Choosing operators to bound the splitting between two spin states: 6 electrons in 6 orbitals of digermane with its Ge2–H6, Ge2–H7 and Ge2–H8 bonds stretched to 3.50 Å

Digermane (Ge₂H₆, SMILES [GeH3][GeH3], with its heavy atoms numbered from the left), with its Ge2–H6, Ge2–H7 and Ge2–H8 bonds stretched from 1.50 to 3.50 Å. Bond lengths in Å: Ge1–Ge2 2.36. We keep 6 electrons in 6 delocalized RHF/def2-SVP orbitals, named by their main parts, and freeze the other 64. Filled in the mean field: 1 = σ(Ge1–Ge2), 2 = σ(H6–Ge2–H7) − σ(H7–Ge2–H8), 3 = σ(H6–Ge2–H7) + σ(H7–Ge2–H8). Empty: 4 = s(H6) + s(H7) + s(H8), 5 = σ*(Ge2–H6), 6 = p(Ge2).

Let a_p and b_p remove an up and a down electron from orbital p, and E_pq = a_p†a_q + b_p†b_q. Then H = Σ h_pq E_pq + ½ Σ (pq|rs) (E_pq E_rs − δ_qr E_ps) is defined by these rounded integrals, with h_pq = h_qp and (pq|rs) = (qp|rs) = (rs|pq). Any others are set to zero. That can drop small repulsion integrals, apart from their mean field, which we add to h. With that and the rounding, this H is only a model of the active space. Energies are in millihartree.
h11 = −1659, h22 = −1151, h33 = −1152, h44 = −1121, h55 = −1248, h66 = −1247, h12 = −1, h14 = −54, h24 = −4, h25 = −36, h26 = 81, h35 = −81, h36 = −36, h45 = 1, h46 = −2, h56 = −1
(11|11) = 454, (11|22) = 160, (11|33) = 158, (11|44) = 148, (11|55) = 265, (11|66) = 266, (22|22) = 263, (22|33) = 168, (22|44) = 236, (22|55) = 189, (22|66) = 206, (33|33) = 268, (33|44) = 236, (33|55) = 206, (33|66) = 188, (44|44) = 269, (44|55) = 194, (44|66) = 194, (55|55) = 307, (55|66) = 268, (66|66) = 307
(15|15) = 13, (16|16) = 13, (23|23) = 53, (24|24) = 116, (25|25) = 26, (26|26) = 46, (34|34) = 117, (35|35) = 46, (36|36) = 26, (45|45) = 43, (46|46) = 43, (56|56) = 19
(11|14) = 42, (11|25) = 28, (11|26) = −48, (11|35) = 49, (11|36) = 29, (22|12) = 15, (22|14) = −14, (22|24) = −71, (22|25) = −21, (22|26) = 35, (22|45) = 20, (22|46) = −37, (22|56) = −16, (33|12) = −13, (33|24) = 76, (33|35) = −36, (33|36) = −21, (33|45) = −21, (33|46) = 39, (33|56) = 17, (44|14) = −18, (44|25) = −20, (44|26) = 33, (44|35) = −33, (44|36) = −20, (55|14) = 12, (55|23) = 17, (55|24) = 12, (55|25) = 22, (55|26) = −40, (55|34) = 22, (55|35) = 37, (55|36) = 24, (55|45) = −14, (66|23) = −17, (66|24) = −14, (66|25) = 24, (66|26) = −37, (66|34) = −22, (66|35) = 40, (66|36) = 22, (66|45) = 14
(12|24) = −22, (13|23) = −12, (13|34) = −18, (14|26) = −14, (14|35) = 13, (23|25) = −20, (23|34) = 77, (23|36) = 19, (23|45) = −39, (23|46) = −22, (24|25) = 17, (24|26) = −31, (24|35) = −33, (24|36) = −18, (24|45) = −34, (24|46) = 57, (24|56) = 22, (25|26) = −18, (25|34) = −33, (25|35) = 19, (25|46) = 18, (26|34) = −18, (26|35) = −17, (26|36) = −19, (26|45) = 18, (34|35) = −18, (34|36) = 32, (34|45) = −58, (34|46) = −34, (34|56) = −13, (35|36) = 18, (35|45) = 19, (36|46) = −19, (46|56) = 14

Let E₁ be the lowest energy of this finite-basis H for 6 electrons with total spin 0 (sector 1), and E₂ that for 6 electrons with total spin 1 (sector 2), in the same orbitals. To bound E₂ − E₁ we need both energies from both sides. ⟨H⟩ is linear in the moments γ_pq = ⟨E_pq⟩ and Γ(pq|rs) = ⟨E_pq E_rs⟩ − δ_qr γ_ps, the spin-free one- and two-electron reduced density matrices (RDMs). As H is real, we can take the state to be real, with γ_pq = γ_qp and Γ(pq|rs) = Γ(rs|pq) = Γ(qp|sr). Minimizing ⟨H⟩ over all values of the moments that meet a chosen set of necessary conditions is a semidefinite program, and gives a lower bound (the variational 2-RDM method, or bootstrap).

Our operators are the excitations E_pq, the triplet excitations M_pq = √6 b_p†a_q, the singlet pairs S_pq = b_q a_p + b_p a_q, the triplet pairs T_pq = √6 a_q a_p, the hole pairs S† and T†, and c_p = √2 a_p and c†. The square roots only clear fractions. Averaging a state over all directions of its spin leaves γ and Γ unchanged, so we always do so, for trial states too. Then γ and Γ determine the averages of our operators' products. Normal ordering gives
⟨E_pq†E_rs⟩ = δ_pr γ_qs + Γ(qp|rs)
⟨M_pq†M_rs⟩ = 3δ_pr γ_qs − Γ(qp|rs) − 2Γ(qs|rp)
⟨S_pq†S_rs⟩ = Γ(pr|qs) + Γ(ps|qr)
⟨T_pq†T_rs⟩ = Γ(pr|qs) − Γ(ps|qr)
For holes, add 2δ_pq w_rs + 2δ_rs w_pq − δ_ps w_rq − δ_rq w_ps to each Γ(pq|rs), where w = δ − γ.

The N-representability conditions that we impose are:
- Sum rules, two for the number of electrons and one for the total spin: in sector 1, Σ γ_pp = 6, Σ_r Γ(pq|rr) = 5γ_pq and Σ_r Γ(pr|rq) = −γ_pq, and in sector 2, Σ γ_pp = 6, Σ_r Γ(pq|rr) = 5γ_pq and Σ Γ(pq|qp) = −10.
- Box bounds: 0 ≤ γ_pp ≤ 2, 0 ≤ Γ(pp|qq) ≤ 4, and any other γ is within ±1 and Γ within ±2.
- ⟨A†A⟩ ≥ 0 for each single operator A above.
- The square O†O has ⟨O†O⟩ ≥ 0 for every real combination O of the operators in a chosen basis, so that their moment matrix ⟨A†B⟩ is positive semidefinite. It has a block for each type of operator, and the constant 1 counts as type E. Complete blocks give the P (S, T), Q (S†, T†) and G (E, M) conditions.

This H is small enough to diagonalize, so we do that first. To make a trial state for each sector, we take the main kets of its exact lowest state, and optimize and round their amplitudes. Each trial state, which we don't normalize, gives an upper bound. In its kets, pq creates the singlet pair a_p†b_q† + a_q†b_p†, pp creates a_p†b_p†, and a lone p creates a_p†.
ψ₁ = 50|11 22 33⟩ − 24|11 22 44⟩ − 23|11 33 44⟩ − 16|11 23 45⟩ + 16|11 33 46⟩ − 15|11 22 46⟩ − 15|11 35 44⟩ + 14|11 26 44⟩ + 13|11 44 55⟩ + 11|11 44 66⟩ − 9|11 22 55⟩ − 9|11 33 66⟩ − 8|11 22 36⟩ + 8|11 26 35⟩ + 7|11 22 35⟩ − 6|11 26 33⟩ + 5|11 22 45⟩ − 5|11 26 55⟩ − 5|11 34 55⟩ + 5|11 35 66⟩ − 4|11 24 55⟩ + 4|11 24 66⟩ − 4|11 33 45⟩ + 4|11 34 56⟩ + 4|11 36 44⟩ + 3|11 23 55⟩ − 3|11 24 56⟩ + 3|11 33 56⟩ + 3|11 34 66⟩ − 3|11 55 66⟩ + 2|11 22 34⟩ + 2|11 36 55⟩
Its energy is U₁ ≈ −5328.578, and its correlation energy, counted from its first ket, is 228. The orbitals hold 2.00, 1.22, 1.22, 0.86, 0.37 and 0.33 electrons.

ψ₂ = 50|11 33 2 4⟩ − 27|11 45 2 3⟩ + 25|11 44 3 5⟩ − 24|11 22 3 5⟩ − 24|11 33 2 6⟩ + 20|11 33 4 5⟩ − 19|11 22 3 6⟩ + 18|11 44 2 6⟩ + 17|11 44 2 3⟩ − 16|11 22 4 6⟩ − 16|11 33 2 5⟩ − 16|11 55 2 4⟩ − 14|11 34 2 5⟩ − 14|11 35 4 6⟩ − 13|11 22 4 5⟩ + 13|11 44 3 6⟩ − 11|11 66 2 3⟩ + 10|11 33 5 6⟩ − 9|11 26 3 5⟩ + 9|11 44 2 5⟩ − 9|11 66 2 4⟩ + 8|11 23 4 6⟩ − 8|11 44 5 6⟩ − 8|11 56 2 4⟩ + 7|11 55 4 6⟩ − 5|11 34 5 6⟩ − 5|11 66 3 5⟩ − 4|11 66 4 5⟩ − 3|11 23 5 6⟩ − 3|11 24 3 6⟩ − 3|11 24 5 6⟩ − 2|14 22 3 5⟩
Its energy is U₂ ≈ −5326.630. The orbitals hold 2.00, 0.96, 1.26, 0.92, 0.51 and 0.35 electrons. We also solve each sector with complete blocks beforehand, and use those bounds and the exact energies to decide when to stop.

Each sector's gap is its U minus its lower bound, a gain is a rise of that bound, and the window on E₂ − E₁ is the sum of the two gaps. We use one basis for both sectors. We start from 36 operators, and add 27 by a quick search in sector 1 that, after each solve, takes the candidate with the highest estimated gain per operator. That gives this basis:
Complete blocks: S, T
Block E: E11, E14, E22, E23, E25, E26, E33, E35, E36, E41, E44, E45, E62
Block S†: all but S13†, S16†, S23†, S34†, S55†, S56† and S66†
The bounds are then −5492.9 and −5488.5.

At each step we look for single operators or groups of up to three that would rule out either sector's minimizer, and shortlist them by cheap estimates that use the trial states. We try each candidate by solving both sectors again, and keep the one that narrows the window most per operator. Those that we show or work through are picked afterwards: the winner, the best for each sector alone, and a sample that favours the better ones. We give each with the lowest eigenvalue that its block would have at each sector's minimizer. It can gain only where that is negative. Choices are made before rounding, and ties or very near ties are broken arbitrarily. Gains, losses and computed bounds follow from the rounded gaps, so a very small gain or loss shows as zero. Moments, matrix entries, weights and other diagnostics are each rounded from unrounded values, so they can disagree in the last digits, or show as zero when small. Numbers are computed in floating point unless they are called proved. Proved bounds are rounded outwards, and their differences come from the printed numbers. By the minimizer we mean the optimal moments, taken near their analytic centre if they aren't unique.

The dual solution is a certificate: it writes ⟨H⟩ as the bound plus nonnegative terms, such as weighted squares. A term's slack is its value in ψ, so the slacks add up to the gap and show where the bound, or ψ, falls short. In a tight certificate, an operator's square can therefore have a large weight only if the operator nearly annihilates ψ. A certificate's split into squares isn't unique, so squares that we quote in different places can come from different splits.

Step 1. The gaps are 164.3 and 161.9. We try 23 candidates, and show 6.
Sector 1. Slack in each block or other part of the certificate, leaving out any that rounds to zero: single operators 4, E 39, S 69, S† 21, T 31.
Sector 1. The off-diagonal moments that lower the minimizer's energy most, relative to ψ₁, are Γ(24|64) = −0.52 (−0.04 in ψ₁; coefficient 114 in ⟨H⟩, counting every term with this moment), Γ(34|54) = 0.40 (0.02 in ψ₁; coefficient −116 in ⟨H⟩) and Γ(24|46) = −0.39 (−0.02 in ψ₁; coefficient 114 in ⟨H⟩).
The minimizer in sector 2 has Γ(13|36) = −0.91 (0.00 in ψ₂; coefficient 0 in ⟨H⟩), γ11 = 1.77, γ16 = 0.04, γ66 = 0.59, Γ(13|31) = −1.24 and Γ(36|63) = −0.29. For O = E36 + 0.9 E31,
⟨O†O⟩ = [γ66 + Γ(36|63)] + 0.81[γ11 + Γ(13|31)] + 1.8[γ16 + Γ(13|36)] = 0.30 + 0.43 − 1.57 = −0.84, against 0.75 in ψ₂.
add | eigenvalue in sector 1 | in sector 2 | gain in sector 1 | in sector 2
1 | −0.086 | −0.12 | 3.2 | 3.9
E16, E24, E46 | −1.0 | −0.87 | 17.2 | 14.8
E31 | −0.52 | −0.74 | 1.5 | 2.3
E46 | −0.45 | −0.53 | 6.4 | 9.2
E53 | −0.25 | −0.21 | 8.3 | 5.8
S13† | −0.83 | −0.71 | 6.6 | 6.6
We keep E46. The new certificate in sector 2 has E46 in the square of E46 + 0.41 E35 + 0.22 E33 − 0.15 E23 + …, with weight 22, and its cross terms with E46 supply −6.9 of the coefficient −44 of Γ(23|64) in ⟨H⟩.

Step 2. The gaps are 157.9 and 152.7. We try 24 candidates, and show 6.
The minimizer in sector 1 has Γ(14|62) = 0.39 (0.00 in ψ₁; coefficient −28 in ⟨H⟩) and Γ(14|35) = −0.43 (0.00 in ψ₁; coefficient 26 in ⟨H⟩). For A = E14, B = E26, C = E35 and D = E53,
⟨A†A⟩ = γ44 + Γ(14|41) = 0.473
⟨A†B⟩ = Γ(14|62) = 0.387, ⟨B†B⟩ = γ66 + Γ(26|62) = 0.84
⟨A†C⟩ = Γ(14|53) = −0.132, ⟨B†C⟩ = Γ(26|53) = 0.024, ⟨C†C⟩ = γ55 + Γ(35|53) = 0.61
⟨A†D⟩ = Γ(14|35) = −0.427, ⟨B†D⟩ = Γ(26|35) = 0.245, ⟨C†D⟩ = Γ(35|35) = −0.300, ⟨D†D⟩ = γ33 + Γ(35|53) = 1.37
So O = A − 0.6B + 0.5C + 0.5D has ⟨O†O⟩ = −0.064, against 0.38 in ψ₁.
add | eigenvalue 1 | eigenvalue 2 | gain 1 | gain 2
E13 | −0.84 | −0.59 | 2.9 | 1.4
E16 | −0.63 | −0.47 | 7.7 | 4.3
E42 | −0.37 | −0.85 | 1.8 | 3.6
E53 | −0.31 | −0.24 | 10.3 | 6.9
S13† | −0.68 | −0.62 | 5.6 | 4.9
T12†, T14† | −0.80 | −1.2 | 0.5 | 0.7
We keep E53.

Step 3. The gaps are 147.6 and 145.8. We try 23 candidates, and show 6.
Sector 1. Terms with most slack, taking at most one from each block: the square of S34 + 0.84 S23 − 0.32 S13 + 0.21 S36 + … with weight 42 has 27; the square of E11 + 0.56 E25 − 0.55 E33 − 0.54 E22 + … with weight 29 has 12.
The minimizer in sector 2 has Γ(23|35) = −0.31 (0.20 in ψ₂; coefficient 0 in ⟨H⟩), Γ(23|32) = −0.99 (−0.59 in ψ₂; coefficient 53 in ⟨H⟩), γ22 = 0.99, γ25 = −0.12, γ55 = 0.27 and Γ(35|53) = 0.05. For O = E32 + 0.7 E35,
⟨O†O⟩ = [γ22 + Γ(23|32)] + 0.49[γ55 + Γ(35|53)] + 1.4[γ25 + Γ(23|35)] = 0.00 + 0.16 − 0.60 = −0.44, against 0.50 in ψ₂.
add | eigenvalue 1 | eigenvalue 2 | gain 1 | gain 2
E15 | −0.26 | −0.15 | 1.3 | 0.3
E16 | −0.73 | −0.44 | 6.8 | 3.9
E16, E24, E42 | −1.1 | −1.5 | 15.7 | 12.5
E32 | −0.51 | −0.48 | 4.9 | 6.3
E34 | −0.24 | −0.37 | 3.3 | 1.0
S16† | −0.52 | −0.49 | 1.9 | 2.8
We keep E32. The new certificate in sector 2 has E32 in the square of E32 + 0.8 E35 + 0.52 E11 − 0.39 E33 + …, with weight 12.

Step 4. The gaps are 142.7 and 139.5. We try 23 candidates, and show 10.
Sector 2. Terms with most slack: the square of S34 + 0.67 S23 − 0.39 S13 − 0.18 S45 + … with weight 53 has 28; the square of E11 − 0.59 E22 − 0.57 E33 + 0.54 E35 + … with weight 27 has 13; the square of T45 + 0.77 T35 − 0.43 T34 + 0.32 T15 + … with weight 4.9 has 13.
The minimizer in sector 1 has Γ(12|31) = −0.40 (0.02 in ψ₁; coefficient 0 in ⟨H⟩) and Γ(11|22) = 1.85 (2.44 in ψ₁). For A = S13† and B = S12†,
⟨A†A⟩ = 2 − γ11 − γ33 + Γ(11|33) + Γ(13|31) = 0
⟨A†B⟩ = −γ23 + Γ(11|23) + Γ(12|31) = −0.46, ⟨B†B⟩ = 2 − γ11 − γ22 + Γ(11|22) + Γ(12|21) = 0.29
So O = A + 0.7B has ⟨O†O⟩ = −0.50, against 0 in ψ₁.
add | eigenvalue 1 | eigenvalue 2 | gain 1 | gain 2
E13 | −0.88 | −0.86 | 3.2 | 1.6
E16 | −0.61 | −0.50 | 6.6 | 3.5
E16, E24, E42 | −1.1 | −1.2 | 14.2 | 12.9
E34 | −0.65 | −0.74 | 4.6 | 2.7
E63 | −0.087 | −0.14 | 2.7 | 3.4
E66 | −0.35 | −0.62 | 3.3 | 6.8
S13† | −0.77 | −0.60 | 6.5 | 4.8
S16† | −0.51 | −0.52 | 1.6 | 2.8
T12†, T14† | −1.1 | −1.1 | 0.9 | 0.8
T13†, T34† | −0.57 | −0.75 | 3.1 | 3.7
We keep S13†. Since S13† puts an electron into the nearly full σ(Ge1–Ge2), it nearly annihilates ψ₁, and its square averages to about 0 there. The new certificate in sector 1 has S13† in the square of S13† + 0.23 S15† + 0.18 S36† − 0.17 S45† + …, with weight 17.

Step 5. The gaps are 136.2 and 134.7. We try 24 candidates, and show 8.
The minimizer in sector 2 has Γ(14|66) = 0.77 (0.00 in ψ₂; coefficient 0 in ⟨H⟩), γ11 = 1.82, γ44 = 1.01, γ66 = 0.58, Γ(14|14) = −0.02, Γ(14|41) = −0.66 and Γ(66|66) = 0.08. For O = E14 − E66 + 0.5 E41,
⟨O†O⟩ = [γ44 + Γ(14|41)] + [γ66 + Γ(66|66)] + 0.25[γ11 + Γ(14|41)] − 3Γ(14|66) + Γ(14|14) = 0.35 + 0.66 + 0.29 − 2.31 − 0.02 = −1.03, against 0.67 in ψ₂.
add | eigenvalue 1 | eigenvalue 2 | gain 1 | gain 2
E12 | −1.0 | −1.1 | 3.1 | 4.9
E16 | −0.72 | −0.51 | 6.3 | 4.2
E34 | −0.67 | −0.83 | 4.7 | 3.1
E42 | −0.51 | −0.83 | 1.5 | 3.9
E66 | −0.39 | −0.72 | 3.1 | 7.8
M14, M24, M33 | −0.30 | −1.0 | 0.6 | 3.0
S23† | −0.53 | −0.37 | 3.8 | 1.7
T13†, T34† | −0.49 | −0.73 | 1.4 | 2.5
We keep E66, which counts the electrons in p(Ge2).

Step 6. The gaps are 133.1 and 126.9. We try 23 candidates, and show 5.
Sector 2. Slack by part: single operators 3, E 42, S 34, S† 26, T 22.
The minimizer in sector 2 has Γ(14|43) = −0.49 (0.01 in ψ₂; coefficient 0 in ⟨H⟩) and Γ(34|43) = −0.90 (−0.60 in ψ₂; coefficient 117 in ⟨H⟩). For A = S34† and B = S14†,
⟨A†A⟩ = 2 − γ33 − γ44 + Γ(33|44) + Γ(34|43) = 0
⟨A†B⟩ = −γ13 + Γ(13|44) + Γ(14|43) = −0.36, ⟨B†B⟩ = 2 − γ11 − γ44 + Γ(11|44) + Γ(14|41) = 0.30
So O = A + 0.7B has ⟨O†O⟩ = −0.36, against 0.26 in ψ₂.
add | eigenvalue 1 | eigenvalue 2 | gain 1 | gain 2
E13 | −0.52 | −0.47 | 1.0 | 0.7
E16 | −0.68 | −0.56 | 6.3 | 1.5
M14, M44 | −0.65 | −0.16 | 2.6 | 2.4
S16† | −0.33 | −0.48 | 2.2 | 1.1
S34† | −0.37 | −0.50 | 3.5 | 6.3
We keep S34†. The new certificate in sector 2 has S34† in the square of S34† − 0.35 S46† − 0.21 S45† − 0.15 S24† + …, with weight 26, and its cross terms with S34† supply −18 of the coefficient −68 of Γ(34|46) in ⟨H⟩.

Step 7. The gaps are 129.6 and 120.6. We try 27 candidates, and show 7.
The minimizer in sector 2 has Γ(23|34) = −0.79 (−0.06 in ψ₂; coefficient 154 in ⟨H⟩) and Γ(12|33) = 1.03 (0.00 in ψ₂; coefficient −26 in ⟨H⟩). For A = S34†, B = S23† and C = S13†,
⟨A†A⟩ = 2 − γ33 − γ44 + Γ(33|44) + Γ(34|43) = 0.17
⟨A†B⟩ = −γ24 + Γ(23|34) + Γ(24|33) = −0.50, ⟨B†B⟩ = 2 − γ22 − γ33 + Γ(22|33) + Γ(23|32) = 0.44
⟨A†C⟩ = −γ14 + Γ(13|34) + Γ(14|33) = 0.13, ⟨B†C⟩ = −γ12 + Γ(12|33) + Γ(13|32) = 0.28, ⟨C†C⟩ = 2 − γ11 − γ33 + Γ(11|33) + Γ(13|31) = 0.19
So O = A + 0.9B − 0.7C has ⟨O†O⟩ = −0.82, against 0.26 in ψ₂.
add | eigenvalue 1 | eigenvalue 2 | gain 1 | gain 2
E34 | −0.55 | −0.56 | 4.3 | 2.4
E55 | −0.17 | −0.068 | 2.0 | 0.4
E64 | −0.22 | −0.10 | 2.8 | 1.3
M14, M66 | −0.49 | −0.0025 | 3.3 | 0.0
S23† | −0.51 | −0.40 | 16.6 | 14.9
S66† | −0.13 | −0.17 | 3.4 | 3.8
T12†, T14† | −0.89 | −0.76 | 0.6 | 0.3
We keep S23†.

Step 8. The gaps are 113.0 and 105.7. We try 25 candidates, and show 10.
The minimizer in sector 1 has Γ(46|64) = −0.49 (0.02 in ψ₁; coefficient 43 in ⟨H⟩), Γ(24|64) = −0.42 (−0.04 in ψ₁; coefficient 114 in ⟨H⟩), γ44 = 0.96, γ55 = 0.60, γ66 = 0.69, Γ(24|42) = −0.27, Γ(24|53) = 0.01, Γ(35|53) = 0.20 and Γ(35|64) = −0.34. For O = E46 + 0.5 E24 + 0.4 E35,
⟨O†O⟩ = [γ66 + Γ(46|64)] + 0.25[γ44 + Γ(24|42)] + 0.16[γ55 + Γ(35|53)] + Γ(24|64) + 0.8Γ(35|64) + 0.4Γ(24|53) = 0.200 + 0.173 + 0.128 − 0.420 − 0.272 + 0.004 = −0.187, against 0.37 in ψ₁.
add | eigenvalue 1 | eigenvalue 2 | gain 1 | gain 2
1 | −0.085 | −0.076 | 7.2 | 4.7
E13 | −0.38 | −0.61 | 0.3 | 0.7
E16 | −0.91 | −0.68 | 13.0 | 1.2
E24 | −0.21 | −0.43 | 2.2 | 1.4
E52 | −0.072 | −0.11 | 1.3 | 2.2
E55 | −0.45 | −0.38 | 7.2 | 4.7
M11, M16 | 0.38 | −0.56 | 0.0 | 0.0
M14, M26, M66 | −1.1 | −0.067 | 7.1 | 0.0
M14, M66 | −0.80 | −0.00066 | 6.1 | 0.0
S16† | −0.44 | −0.76 | 5.5 | 1.4
We keep E16, which moves an electron from p(Ge2) to σ(Ge1–Ge2). Since E16 puts an electron into the nearly full σ(Ge1–Ge2), it nearly annihilates ψ₁, and its square averages to about 0 there. The new certificate in sector 1 has E16 in the square of E16 + 0.63 E46 + 0.18 E35 + 0.09 E23 + …, with weight 19.

Step 9. The gaps are 100.0 and 104.5. We try 24 candidates, and show 11.
Sector 2. Terms with most slack: the square of E14 + 0.54 E33 − 0.35 E66 + 0.35 E41 + … with weight 20 has 15; the square of T35 − 0.67 T46 + 0.59 T36 + 0.44 T26 + … with weight 5.7 has 11; the square of S46† + 0.79 S12† + 0.77 S24† + 0.7 S25† + … with weight 10 has 9.
The minimizer in sector 1 has Γ(44|44) = 0.90 (0.57 in ψ₁), Γ(14|41) = −0.59 (−0.86 in ψ₁; coefficient 0 in ⟨H⟩), γ11 = 1.83 (2.00 in ψ₁), γ44 = 0.94, Γ(11|11) = 1.69 and Γ(11|44) = 1.71. For O = M44 + 0.8 M11,
⟨O†O⟩ = [3γ44 − 3Γ(44|44)] + 0.64[3γ11 − 3Γ(11|11)] − 1.6[Γ(11|44) + 2Γ(14|41)] = 0.12 + 0.27 − 0.85 = −0.46, against 0.87 in ψ₁.
add | eigenvalue 1 | eigenvalue 2 | gain 1 | gain 2
1 | −0.058 | −0.074 | 3.7 | 4.3
E12 | −0.54 | −1.0 | 2.0 | 1.5
E42 | −0.28 | −0.67 | 2.0 | 4.4
E64 | −0.27 | −0.19 | 3.9 | 2.7
E65 | −0.25 | −0.31 | 3.6 | 3.0
M11, M44 | −0.28 | 0.32 | 1.0 | 0.0
M13, M23, M35 | −0.49 | −0.59 | 0.8 | 0.7
M14, M44, M62 | −0.20 | −0.81 | 1.1 | 9.7
M25, M36, M65 | −0.45 | 0.055 | 1.5 | 0.0
S66† | −0.17 | −0.16 | 2.3 | 3.2
T12†, T14† | −0.25 | −0.60 | 0.2 | 0.3
We keep the constant.

Step 10. The gaps are 96.3 and 100.2. We try 24 candidates, and show 4.
The minimizer in sector 1 has Γ(46|64) = −0.30 (0.02 in ψ₁; coefficient 43 in ⟨H⟩), Γ(46|46) = −0.31 (0.00 in ψ₁; coefficient 43 in ⟨H⟩), Γ(16|64) = −0.15 (0.00 in ψ₁; coefficient 0 in ⟨H⟩), γ44 = 0.92, γ66 = 0.61, Γ(16|46) = −0.14 and Γ(16|61) = −0.52. For O = E16 + 0.7 E46 + 0.5 E64,
⟨O†O⟩ = [γ66 + Γ(16|61)] + 0.49[γ66 + Γ(46|64)] + 0.25[γ44 + Γ(46|64)] + 1.4Γ(16|64) + Γ(16|46) + 0.7Γ(46|46) = 0.090 + 0.152 + 0.155 − 0.210 − 0.140 − 0.217 = −0.170, against 0.40 in ψ₁.
add | eigenvalue 1 | eigenvalue 2 | gain 1 | gain 2
E42 | −0.22 | −0.57 | 1.5 | 4.3
E64 | −0.19 | −0.15 | 2.5 | 1.7
E65 | −0.21 | −0.24 | 4.1 | 3.0
T13†, T14†, T23† | −0.67 | −0.87 | 0.1 | 0.9
We keep E65, which moves an electron from σ*(Ge2–H6) to p(Ge2). The new certificate in sector 1 has E65 in the square of E23 + 0.66 E65 − 0.57 E46 + 0.92 + …, with weight 11.

Step 11. The gaps are 92.2 and 97.2. We try 24 candidates, and show 9.
The minimizer in sector 2 has Γ(16|24) = −0.42 (0.00 in ψ₂; coefficient 0 in ⟨H⟩), Γ(16|61) = −0.56 (−0.35 in ψ₂; coefficient 13 in ⟨H⟩), γ22 = 0.97, γ66 = 0.59 and Γ(24|42) = −0.60. For O = E16 + 0.7 E42,
⟨O†O⟩ = [γ66 + Γ(16|61)] + 0.49[γ22 + Γ(24|42)] + 1.4Γ(16|24) = 0.03 + 0.18 − 0.59 = −0.38, against 0.21 in ψ₂.
add | eigenvalue 1 | eigenvalue 2 | gain 1 | gain 2
E12 | −0.88 | −1.1 | 1.9 | 1.4
E13 | −0.72 | −0.66 | 1.4 | 1.0
E15 | −0.45 | −0.37 | 3.3 | 1.0
E42 | −0.27 | −0.54 | 2.3 | 4.8
E54 | −0.11 | −0.067 | 1.4 | 0.7
E61 | −0.10 | −0.078 | 1.4 | 0.8
M13, M26, M44 | −1.0 | −0.65 | 0.4 | 0.4
M14, M44 | −0.067 | −0.28 | 0.3 | 5.5
S16† | −0.41 | −0.45 | 1.1 | 1.8
We keep E42.

Step 12. The gaps are 89.9 and 92.4. We try 25 candidates, and show 10.
Sector 2. Slack by part: E 38, S 20, S† 23, T 11.
Sector 2. Off the diagonal, the energy is lowered most by Γ(11|35) = −0.24 (0.26 in ψ₂; coefficient 98 in ⟨H⟩), Γ(23|34) = −0.26 (−0.06 in ψ₂; coefficient 154 in ⟨H⟩), γ14 = 0.21 (0.01 in ψ₂; coefficient −108 in ⟨H⟩) and Γ(24|46) = −0.24 (−0.06 in ψ₂; coefficient 114 in ⟨H⟩).
The minimizer in sector 2 has γ14 = 0.21 (0.01 in ψ₂; coefficient −108 in ⟨H⟩) and Γ(11|11) = 1.80 (2.00 in ψ₂). For A = S11†, B = S14† and C = S66†,
⟨A†A⟩ = 4 − 4γ11 + 2Γ(11|11) = 0.02
⟨A†B⟩ = −2γ14 + 2Γ(11|14) = −0.03, ⟨B†B⟩ = 2 − γ11 − γ44 + Γ(11|44) + Γ(14|41) = 0.21
⟨A†C⟩ = 2Γ(16|16) = −0.49, ⟨B†C⟩ = 2Γ(16|46) = −0.43, ⟨C†C⟩ = 4 − 4γ66 + 2Γ(66|66) = 1.95
So O = A + 0.5B + 0.3C has ⟨O†O⟩ = −0.21, against 0.24 in ψ₂.
add | eigenvalue 1 | eigenvalue 2 | gain 1 | gain 2
E15 | −0.45 | −0.35 | 3.3 | 0.9
E24 | −0.31 | −0.11 | 4.8 | 1.6
E24, E54, E64 | −0.57 | −0.29 | 12.0 | 6.4
E24, E64 | −0.49 | −0.27 | 8.8 | 4.8
E61 | −0.11 | −0.083 | 1.4 | 0.8
M14, M53 | −0.10 | −0.15 | 0.8 | 1.4
S66† | −0.24 | −0.23 | 3.0 | 3.9
T12†, T24† | 0.077 | −0.35 | 0.0 | 2.0
T13†, T14† | −0.0047 | −0.42 | 0.0 | 0.3
T13†, T34† | −0.050 | −0.39 | 0.0 | 2.5
We keep S66†, which puts a singlet pair into p(Ge2).

Step 13. The gaps are 86.9 and 88.5. We try 23 candidates, and show 8.
The minimizer in sector 2 has Γ(11|11) = 1.81 (2.00 in ψ₂) and γ14 = 0.20 (0.01 in ψ₂; coefficient −108 in ⟨H⟩). For A = S11†, B = S14† and C = S55†,
⟨A†A⟩ = 4 − 4γ11 + 2Γ(11|11) = 0.02
⟨A†B⟩ = −2γ14 + 2Γ(11|14) = −0.03, ⟨B†B⟩ = 2 − γ11 − γ44 + Γ(11|44) + Γ(14|41) = 0.20
⟨A†C⟩ = 2Γ(15|15) = −0.47, ⟨B†C⟩ = 2Γ(15|45) = −0.40, ⟨C†C⟩ = 4 − 4γ55 + 2Γ(55|55) = 1.95
So O = A + 0.5B + 0.3C has ⟨O†O⟩ = −0.19, against 0.19 in ψ₂.
add | eigenvalue 1 | eigenvalue 2 | gain 1 | gain 2
E15 | −0.44 | −0.35 | 2.9 | 0.8
E21 | −0.15 | −0.20 | 0.6 | 0.7
E24 | −0.31 | −0.12 | 4.8 | 1.8
E34 | −0.17 | −0.24 | 2.0 | 2.3
E52 | −0.13 | −0.13 | 3.1 | 3.6
M14, M53 | −0.10 | −0.14 | 0.9 | 1.4
M14, M55 | −0.066 | −0.000002 | 0.6 | 0.0
S55† | −0.19 | −0.22 | 3.1 | 4.3
We keep S55†, which puts a singlet pair into σ*(Ge2–H6).

Step 14. The gaps are 83.8 and 84.2. We try 22 candidates, and show 9.
Sector 1. Slack by part: E 41, S 15, S† 20, T 8.
Sector 1. Terms with most slack: the square of E23 + 0.71 E65 + 0.61 E32 + 0.81 + … with weight 10 has 15; the square of S24† − 0.79 S15† − 0.72 S45† − 0.72 S14† + … with weight 13 has 7.
The minimizer in sector 1 has Γ(45|54) = −0.33 (0.02 in ψ₁; coefficient 43 in ⟨H⟩) and Γ(45|45) = −0.26 (0.01 in ψ₁; coefficient 43 in ⟨H⟩). For A = E45, B = E25, C = E54 and D = E42,
⟨A†A⟩ = γ55 + Γ(45|54) = 0.267
⟨A†B⟩ = Γ(25|54) = 0.354, ⟨B†B⟩ = γ55 + Γ(25|52) = 0.63
⟨A†C⟩ = Γ(45|45) = −0.256, ⟨B†C⟩ = Γ(25|45) = −0.03, ⟨C†C⟩ = γ44 + Γ(45|54) = 0.60
⟨A†D⟩ = γ25 + Γ(24|45) = 0.12, ⟨B†D⟩ = Γ(24|25) = 0.03, ⟨C†D⟩ = Γ(24|54) = 0.21, ⟨D†D⟩ = γ22 + Γ(24|42) = 0.77
So O = A − 0.5B + 0.4C − 0.2D has ⟨O†O⟩ = −0.071, against 0.46 in ψ₁.
add | eigenvalue 1 | eigenvalue 2 | gain 1 | gain 2
E21 | −0.15 | −0.22 | 0.6 | 0.8
E24 | −0.31 | −0.13 | 5.1 | 2.0
E52 | −0.14 | −0.12 | 3.1 | 3.4
E54 | −0.17 | −0.047 | 2.1 | 0.9
E64 | −0.22 | −0.11 | 2.4 | 1.3
M13, M14, M26 | −0.72 | −0.56 | 0.2 | 0.8
M13, M26 | −0.59 | −0.36 | 0.1 | 0.1
M14, M53 | −0.11 | −0.17 | 1.0 | 1.7
S56† | −0.057 | −0.074 | 1.8 | 1.6
We keep E24. The new certificate in sector 1 has E24 in the square of E22 − 0.95 E46 − 0.93 E24 − 1.44 + …, with weight 10, and its cross terms with E24 supply 18 of the coefficient 114 of Γ(24|64) in ⟨H⟩.

Step 15. The gaps are 78.7 and 82.2. We try 23 candidates, and show 8.
Sector 1. Off the diagonal, the energy is lowered most by Γ(23|34) = −0.38 (−0.10 in ψ₁; coefficient 154 in ⟨H⟩), Γ(34|54) = 0.28 (0.02 in ψ₁; coefficient −116 in ⟨H⟩), Γ(24|64) = −0.29 (−0.04 in ψ₁; coefficient 114 in ⟨H⟩) and Γ(11|26) = 0.25 (−0.02 in ψ₁; coefficient −96 in ⟨H⟩).
The minimizer in sector 2 has γ14 = 0.18 (0.01 in ψ₂; coefficient −108 in ⟨H⟩) and Γ(12|24) = 0.27 (−0.01 in ψ₂; coefficient −44 in ⟨H⟩). For A = T12† and B = T24†,
⟨A†A⟩ = 6 − 3γ11 − 3γ22 + Γ(11|22) − Γ(12|21) = 0
⟨A†B⟩ = 3γ14 + Γ(12|24) − Γ(14|22) = 0.79, ⟨B†B⟩ = 6 − 3γ22 − 3γ44 + Γ(22|44) − Γ(24|42) = 1.54
So O = A − 0.4B has ⟨O†O⟩ = −0.39, against 0.25 in ψ₂.
add | eigenvalue 1 | eigenvalue 2 | gain 1 | gain 2
E31 | −0.15 | −0.24 | 0.4 | 0.7
E52 | −0.13 | −0.13 | 3.6 | 4.1
E56 | −0.12 | −0.18 | 1.5 | 1.2
E64 | −0.19 | −0.10 | 4.2 | 2.0
M14, M44 | −0.049 | −0.22 | 0.3 | 4.8
M14, M53 | −0.15 | −0.20 | 1.2 | 2.0
T12†, T24† | 0.037 | −0.33 | 0.0 | 2.3
T13†, T34† | −0.0049 | −0.35 | 0.0 | 2.5
We keep E52.

Step 16. The gaps are 75.1 and 78.1. We try 22 candidates, and show 9.
The minimizer in sector 2 has γ14 = 0.19 (0.01 in ψ₂; coefficient −108 in ⟨H⟩) and Γ(12|24) = 0.24 (−0.01 in ψ₂; coefficient −44 in ⟨H⟩). For A = T12† and B = T24†,
⟨A†A⟩ = 6 − 3γ11 − 3γ22 + Γ(11|22) − Γ(12|21) = 0
⟨A†B⟩ = 3γ14 + Γ(12|24) − Γ(14|22) = 0.74, ⟨B†B⟩ = 6 − 3γ22 − 3γ44 + Γ(22|44) − Γ(24|42) = 1.48
So O = A − 0.4B has ⟨O†O⟩ = −0.36, against 0.25 in ψ₂.
add | eigenvalue 1 | eigenvalue 2 | gain 1 | gain 2
E34 | −0.26 | −0.39 | 3.9 | 3.6
E43 | −0.18 | −0.29 | 2.0 | 3.2
E54 | −0.16 | −0.16 | 2.7 | 1.1
E63 | −0.10 | −0.11 | 2.7 | 2.1
E64 | −0.20 | −0.12 | 4.6 | 2.4
M14, M44 | −0.054 | −0.23 | 0.3 | 4.6
M14, M53 | −0.15 | −0.19 | 1.3 | 1.9
T12†, T24† | 0.028 | −0.31 | 0.0 | 2.2
T14†, T26† | −0.17 | −0.055 | 1.7 | 0.7
We keep E34.

Step 17. The gaps are 71.2 and 74.5. We try 22 candidates, and show 7.
The minimizer in sector 1 has Γ(24|64) = −0.27 (−0.04 in ψ₁; coefficient 114 in ⟨H⟩) and Γ(46|64) = −0.25 (0.02 in ψ₁; coefficient 43 in ⟨H⟩). For A = E46, B = E24, C = E64 and D = E42,
⟨A†A⟩ = γ66 + Γ(46|64) = 0.29
⟨A†B⟩ = Γ(24|64) = −0.27, ⟨B†B⟩ = γ44 + Γ(24|42) = 0.68
⟨A†C⟩ = Γ(46|46) = −0.25, ⟨B†C⟩ = Γ(24|46) = −0.21, ⟨C†C⟩ = γ44 + Γ(46|64) = 0.67
⟨A†D⟩ = γ26 + Γ(24|46) = −0.05, ⟨B†D⟩ = Γ(24|24) = −0.22, ⟨C†D⟩ = Γ(24|64) = −0.27, ⟨D†D⟩ = γ22 + Γ(24|42) = 0.76
So O = A + 0.7B + 0.7C + 0.5D has ⟨O†O⟩ = −0.19, against 0.88 in ψ₁.
add | eigenvalue 1 | eigenvalue 2 | gain 1 | gain 2
E31 | −0.16 | −0.27 | 0.7 | 0.4
E51 | −0.063 | −0.12 | 0.7 | 0.7
E63 | −0.10 | −0.12 | 2.9 | 2.5
E64 | −0.22 | −0.13 | 5.0 | 2.4
S56† | −0.031 | −0.057 | 1.7 | 1.3
T13†, T34† | −0.0066 | −0.40 | 0.0 | 3.0
T14†, T26† | −0.17 | −0.051 | 1.6 | 0.6
We keep E64.

With 17 operators added, the gaps are 66.2 and 72.1. We stop here to keep the program small. Complete blocks would leave 29.74 and 33.4. This is what each of the earlier choices is now worth:
operators | loss in sector 1 if removed | in sector 2
E46 | 14.3 | 9.2
E53 | 11.1 | 8.4
E32 | 5.2 | 5.0
S13† | 18.1 | 13.3
E66 | 5.9 | 10.0
S34† | 19.3 | 14.3
S23† | 25.0 | 13.7
E16 | 11.2 | 5.5
1 | 5.7 | 5.8
E65 | 5.1 | 4.4
E42 | 7.3 | 6.8
S66† | 3.6 | 3.6
S55† | 2.8 | 4.2
E24 | 8.3 | 3.5
E52 | 4.7 | 5.1
E34 | 4.3 | 3.6

The sum-of-squares certificate for the conditions that we chose, rounded to rational numbers and verified in exact arithmetic, proves E₁ ≥ −5394.8. These are some of its main squares:
weight | operator | slack
76 | S34† + 0.64 S23† − 0.36 S45† − 0.29 S25† + … | 3
59 | S24† + 0.45 S33† + 0.34 S46† − 0.32 S45† + … | 3
38 | E22 + 0.79 E44 + 0.48 E33 − 1.89 + … | 5
24 | S44 − 0.67 S35 + 0.6 S33 + 0.53 S26 + … | 2

The sum-of-squares certificate for the conditions that we chose, rounded to rational numbers and verified in exact arithmetic, proves E₂ ≥ −5398.8. These are some of its main squares:
weight | operator | slack
76 | S34† + 0.62 S23† − 0.38 S45† − 0.27 S25† + … | 2
70 | S24† + 0.38 S33† + 0.36 S46† − 0.29 S12† + … | 2
49 | S34 − 0.55 S45 + 0.47 S23 + 0.36 S36 + … | 1
43 | E22 + 0.62 E44 + 0.48 E33 − 1.83 + … | 5
To see why S45 and S23 go together, note that S45|11 44 3 5⟩ = S23|11 33 2 4⟩. These kets have amplitudes 25 and 50 in ψ₂, so they cancel in S45 − 0.5 S23. Its square averages to 0.20 in ψ₂, against 0.34 for S45 alone.

With the trial states, we have proved −5394.8 ≤ E₁ ≤ −5328.5 and −5398.8 ≤ E₂ ≤ −5326.6, and so −70.3 ≤ E₂ − E₁ ≤ 68.2. That doesn't decide which is lower. This holds for this rounded H, and is not a bound for the real molecule. Our earlier diagonalization gave E₂ − E₁ ≈ 5.7.